Charge transfer with four strictly correlated electrons on 7 sites of a square lattice

A finite lattice model has four electrons, at most one per site. The sites are A (0,0), B (1,0), C (0,1), D (1,1), E (0,2), F (1,2), G (0,3):

  A B
  C D
  E F
  G

The softened Coulomb pair energy 180/(r + 1) is rounded to w = 90, 75, 60, 56, 45, 43 at squared distances r² = 1, 2, 4, 5, 9, 10. For 0 ≤ x ≤ 0.7 the mean occupations are ρ = A 0.7, B 0.4, C 1 − x, D 0.8 − x, E 0.6, F 0.3 + x, G 0.2 + x. A plan is a mixture of configurations (lists of occupied sites) with these means, and V(x) is the least mean repulsion of any plan.

The pair energies are
   B  C  D  E  F  G
A 90 90 75 60 56 45
B    75 90 56 60 43
C       90 90 75 60
D          75 90 56
E             90 90
F                75

Lower bounds. For a potential u on the sites, let c be the least of repulsion minus summed u over the 35 configurations. Averaging over a plan gives V(x) ≥ c + Σ u_i ρ_i(x), a line of slope u_F + u_G − u_C − u_D. Each u below is optimal at the stated x, and a configuration that attains c is in brackets.
1. At x = 0, u = (64, 60, 98, 90, 64, 60, 0) has c = 446 − 282 = 164 (ABCF) and Σuρ = 295.2 − 128x, so V ≥ 459.2 − 128x.
2. At x = 0.7, u = (13, 0, 38, 34, 53, 49, 4) has c = 412 − 115 = 297 (ABEF) and Σuρ = 121.6 − 19x, so V ≥ 418.6 − 19x.
3. Lines 1 and 2 cross at x ≈ 0.37, where u = (39, 26, 73, 60, 58, 45, 0) has c = 412 − 168 = 244 (ABEF) and Σuρ = 207 − 88x, so V ≥ 451 − 88x.
4. Lines 1 and 3 cross at x ≈ 0.21, where u = (45, 30, 79, 64, 64, 45, 0) has c = 412 − 184 = 228 (ABEF) and Σuρ = 225.6 − 98x, so V ≥ 453.6 − 98x.
5. Lines 2 and 3 cross at x ≈ 0.47, where u = (13, 0, 47, 34, 62, 49, 4) has c = 412 − 124 = 288 (ABEF) and Σuρ = 136 − 28x, so V ≥ 424 − 28x.
6. Lines 1 and 4 cross at x ≈ 0.19, where u = (60, 56, 94, 90, 64, 60, 0) has c = 412 − 240 = 172 (ABEF) and Σuρ = 286.8 − 124x, so V ≥ 458.8 − 124x.
7. Lines 3 and 4 cross at x = 0.26, where u = (41, 26, 75, 60, 60, 45, 0) has c = 412 − 172 = 240 (ABEF) and Σuρ = 211.6 − 90x, so V ≥ 451.6 − 90x.

Upper bounds. At both ends, and wherever the highest line changes, a plan attains it:
x = 0: 0.3 ACDE + 0.2 ACDG + 0.2 BCDE + 0.1 ABCF + 0.1 ACDF + 0.1 BCEF costs 0.3·480 + 0.2·416 + 0.2·476 + 0.1·446 + 0.1·476 + 0.1·446 = 459.2.
Lines 1 and 6, x = 0.4/4 = 0.1: 0.3 ACDG + 0.2 ACDE + 0.2 BCEF + 0.1 ABEF + 0.1 ACDF + 0.1 BCDE costs 0.3·416 + 0.2·480 + 0.2·446 + 0.1·412 + 0.1·476 + 0.1·476 = 446.4.
Lines 6 and 4, x = 5.2/26 = 0.2: 0.4 ACDG + 0.3 BCEF + 0.1 ABEF + 0.1 ACDE + 0.1 ADEF costs 0.4·416 + 0.3·446 + 0.1·412 + 0.1·480 + 0.1·446 = 434.
Lines 4 and 7, x = 2/8 = 0.25: 0.4 ACDG + 0.3 BCEF + 0.1 ABEF + 0.1 ADEF + 0.05 ACEF + 0.05 ADEG costs 0.4·416 + 0.3·446 + 0.1·412 + 0.1·446 + 0.05·461 + 0.05·401 = 429.1.
Lines 7 and 3, x = 0.6/2 = 0.3: 0.3 ACDG + 0.3 BCEF + 0.1 ABEF + 0.1 ACFG + 0.1 ADEF + 0.1 ADEG costs 0.3·416 + 0.3·446 + 0.1·412 + 0.1·401 + 0.1·446 + 0.1·401 = 424.6.
Lines 3 and 5, x = 27/60 = 0.45: 0.25 ACFG + 0.25 ADEG + 0.15 BCEF + 0.15 BCFG + 0.1 ABEF + 0.1 ADEF costs 0.25·401 + 0.25·401 + 0.15·446 + 0.15·388 + 0.1·412 + 0.1·446 = 411.4.
Lines 5 and 2, x = 5.4/9 = 0.6: 0.3 AEFG + 0.3 BCFG + 0.1 ABEF + 0.1 ACFG + 0.1 ADEF + 0.1 ADEG costs 0.3·416 + 0.3·388 + 0.1·412 + 0.1·401 + 0.1·446 + 0.1·401 = 407.2.
x = 0.7: 0.5 AEFG + 0.3 BCFG + 0.1 ABEF + 0.1 ADFG costs 0.5·416 + 0.3·388 + 0.1·412 + 0.1·397 = 405.3.
Mixing neighbouring plans attains it in between, so V is exact throughout. Its greatest sag below its end-to-end chord is 13.15, and relative to that the largest gap was 51% with 2 lines, 8.9% with 3 or 4, 2.6% with 5 and 0.61% with 6.

At a kink two potentials are optimal, so their difference stops a combination of counts n from fluctuating:
x | slope | in every optimal plan
0.1 | −128 → −124 | n(ABC) = 2
0.2 | −124 → −98 | 15n(EG) − 11n(BD) = 4
0.25 | −98 → −90 | n(FG) = 1
0.3 | −90 → −88 | n(ACE) = 2
0.45 | −88 → −28 | n(EFG) = 2
0.6 | −28 → −19 | n(CE) = 1
For any bias b between −88 and −28, V(x) − bx is least at x = 0.45.